The critical coupling of a confined well in three dimensions

(a) A particle in three dimensions is kept in r < 1, with ∂ψ/∂n = −ψ at r = 1. It has H = p² − λv, with ħ = 1 and v = 1/r + 1. Enclose the coupling λ₁ above which it has a negative level.
(b) Enclose the coupling λ₁ above which it has a negative level with angular momentum ℓ = 1. The rest is as in (a).

Bounds are rounded outwards (lower ones down, upper ones up), and β is rounded up. Gaps and percentages come from the rounded numbers as printed.

(a) The lowest state f is radial. Here ∇²f = f″ + 2f′/r, with weight r². The wall sets f′(1) = −f(1). Let G invert f ↦ −∇²f; here Grⁿ = (n + 3 − rⁿ⁺²)/((n + 2)(n + 3)). Then 1/λ₁ is the top eigenvalue of the positive Birman–Schwinger operator K = Gv. The trace of K is (Gv)(0) = 1 + 1/2 = 3/2, so λ₁ ≥ 2/3 > 0.6666.

For f > 0 and g = Kf, −∇²g = vf, so Barta's inequality and the Rayleigh quotient of g give inf f/g ≤ λ₁ ≤ ∫vfg/∫vg². Integrals use ∫rⁿ = 1/(n + 3) with the weight.

With f = 1, vf = 1/r + 1 and g = (1/6)h, where h = 9 − 3r − r².
  (9 − 3r − r²)(f/g − 2/3) = 2r + 2r²/3 ≥ 0
  ∫vfh = 9/2 + 2 − 1 − 1/5 = 53/10
  ∫vh² = 81/2 + 9 − 63/4 − 3/5 + 7/6 + 1/7 = 14473/420
So λ₁ ≥ 2/3 > 0.6666 and λ₁ ≤ 6·(53/10)/(14473/420) = 13356/14473 < 0.9229.

By the trace, K's other eigenvalues are at most 3/2 − 14473/13356 ≤ 0.42 = β. This f has ∫vf² = 1/2 + 1/3 = 5/6, and Temple's inequality for K gives λ₁ ≥ (∫vfg − β∫vf²)/(∫vg² − β∫vfg) = (53/60 − 0.42·(5/6))/(14473/15120 − 0.42·(53/60)) > 0.9098.

So 0.9098 ≤ λ₁ ≤ 0.9229, a gap of 1.4% of λ₁ itself. Numerically (uncertified) λ₁ ≈ 0.91947. On the same scale the lower bounds 0.6666, 0.6666 and 0.9098 miss it by 28%, 28% and 1.1%, and the upper by 0.37%.

(b) Writing ψ = rYf(r), with Y a spherical harmonic, makes f a radial function in 5 dimensions, with ∇²f = f″ + 4f′/r and weight r⁴. The wall sets f′(1) = −2f(1). Let G invert f ↦ −∇²f; here Grⁿ = ((n + 4)/2 − rⁿ⁺²)/((n + 2)(n + 5)). The trace of K is (Gv)(0) = 3/8 + 1/5 = 23/40, so λ₁ ≥ 40/23 > 1.739.

Integrals use ∫rⁿ = 1/(n + 5) with the weight.

With f = 1, vf = 1/r + 1 and g = (1/40)h, where h = 23 − 10r − 4r².
  (23 − 10r − 4r²)(f/g − 40/23) = 400r/23 + 160r²/23 ≥ 0
  ∫vfh = 23/4 + 13/5 − 7/3 − 4/7 = 2287/420
  ∫vh² = 529/4 + 69/5 − 272/3 − 4/7 + 12 + 16/9 = 86423/1260
So λ₁ ≥ 40/23 > 1.739 and λ₁ ≤ 40·(2287/420)/(86423/1260) < 3.176.

By the trace, K's other eigenvalues are at most 23/40 − 86423/274440 ≤ 0.27 = β. This f has ∫vf² = 1/4 + 1/5 = 9/20, and Temple's inequality for K gives λ₁ ≥ (∫vfg − β∫vf²)/(∫vg² − β∫vfg) = (2287/16800 − 0.27·(9/20))/(86423/2016000 − 0.27·(2287/16800)) > 2.393.

So 2.393 ≤ λ₁ ≤ 3.176, a gap of 25% of λ₁ itself. Numerically (uncertified) λ₁ ≈ 3.1392. On the same scale the lower bounds 1.739, 1.739 and 2.393 miss it by 45%, 45% and 24%, and the upper by 1.2%.